Weighted clusters for the mixed-spin (1/2, 3/2) Heisenberg model on the two-sublattice body-centred cubic lattice

Spins 1/2 (A sites) and 3/2 (B sites) sit on the infinite body-centred cubic lattice. Its 3D cell has two sites (A, B), and B(−1,0,0) is B shifted by (−1,0,0) cells. Each cell's eight bonds are equivalent, with J = 1: A–B, A–B(−1,0,0), A–B(0,−1,0), A–B(0,0,−1), A–B(−1,−1,0), A–B(−1,0,−1), A–B(0,−1,−1), A–B(−1,−1,−1).
H = Σ J Sᵢ·Sⱼ counts each bond once, with ħ = 1. Bound the ground-state energy per site, e.

Bounds are rounded outwards (lower ones down, upper ones up), and a tiny safety margin can shift even round values. Gaps and percentages come from the printed numbers.

Let c be the mean of ⟨S·S⟩ over the bonds. Then e = 4c. Adding angular momenta shows 8c ≥ −13/2 on an eight-arm star. Multiplying by 0.5 gives e ≥ −3.2500.

Any state bounds e from above. These repeat a unit along the given cell vectors, perhaps with commuting or disjoint gates on top, so that interval arithmetic can evaluate them on the infinite lattice.
optimized unit | repeated by | e ≤
two unentangled spins | (1,0,0) (0,1,0) (0,0,1) | −3 + 10⁻⁶
two spins with 8 commuting gates exp(−iθSᶻSᶻ), one a bond, in local axes | (1,0,0) (0,1,0) (0,0,1) | −3.1932
two 10-site clusters | (2,0,−1) (1,0,2) (0,2,0) | −3.0859
one 10-site cluster joined by two 3-site and one 2-site gate | (1,0,1) (1,−1,−1) (0,2,−1) | −3.1128

For Anderson's cluster bound, spread one cell's total coupling, 8 for c, over the matching terms in a cluster, to make an operator W. Averaged over its symmetry copies, ⟨W⟩ = 2e in the ground state, so e ≥ λ/2 for its lowest eigenvalue λ. The weights can be tuned, and other terms added with weights that cancel over equivalent places, since neither changes that average. These are six of 45 clusters tried with tuned weights, each the best trade-off of bound and simplicity in its size range, except VI, picked as a weaker contrast:
I, A with two of its eight neighbours: A, B(−1,−1,−1), B
II, A with three of its eight neighbours: A, B(−1,−1,0), B(−1,0,−1), B(0,−1,−1)
III, A with five of its eight neighbours: A, B(−1,−1,−1), B, B(−1,−1,0), B(−1,0,−1), B(0,−1,−1)
IV, A with six of its eight neighbours: A, B(−1,−1,0), B(−1,0,−1), B(0,−1,−1), B(−1,0,0), B(0,−1,0), B(0,0,−1)
V, A with seven of its eight neighbours: A, B(−1,−1,−1), B(−1,−1,0), B(−1,0,−1), B(0,−1,−1), B(−1,0,0), B(0,−1,0), B(0,0,−1)
VI, B with its eight neighbours: B, A, A(1,0,0), A(0,1,0), A(0,0,1), A(1,1,0), A(1,0,1), A(0,1,1), A(1,1,1)

The table has certified lower bounds on e, with the number of free weights in brackets. The gap is from a row's best bound to the best trial state's energy, relative to that energy's magnitude, 3.1932.
cluster | sites | bonds | equal weights | tuned weights | added pair terms | added four-site terms | gap | seconds
I | 3 | 2 | −4.0001 | none free | none free | not run | 25% | <0.1
II | 4 | 3 | −3.6667 | none free | none free | none free | 15% | <0.1
III | 6 | 5 | −3.4001 | −3.4001 (2) | −3.4001 (4) | −3.4001 (6) | 6.5% | 0.1
IV | 7 | 6 | −3.3334 | none free | none free | none free | 4.4% | 0.1
V | 8 | 7 | −3.2858 | −3.2858 (2) | −3.2858 (8) | not run | 2.9% | 1
VI | 9 | 8 | −3.7501 | none free | none free | none free | 17% | <0.1
The 8 sites of V beat the 9 of VI by 0.4643.

Number the sites of V from 1 to 8. Equal weights put 8/7 for c on 1–2, 1–3, 1–4, 1–5, 1–6, 1–7, 1–8. For total Sᶻ = 8, 9, 10, 11, W's lowest levels are −6.5714, −6.5714, −6.5714, 6.0000, and no other sector goes below the least of them. Interval Cholesky factorization proves W ≥ −6.5715, so e ≥ −3.2858.

No cluster here improves on the −3.2500 worked out above. So −3.2500 ≤ e ≤ −3.1932, which is 0.1932 to 0.2500 below the unentangled state's −3. Quantum Monte Carlo on 1024 sites at temperature 1/20 gives an uncertified −3.2087 ± 0.0006, 73% of the way from the lower bound to the upper.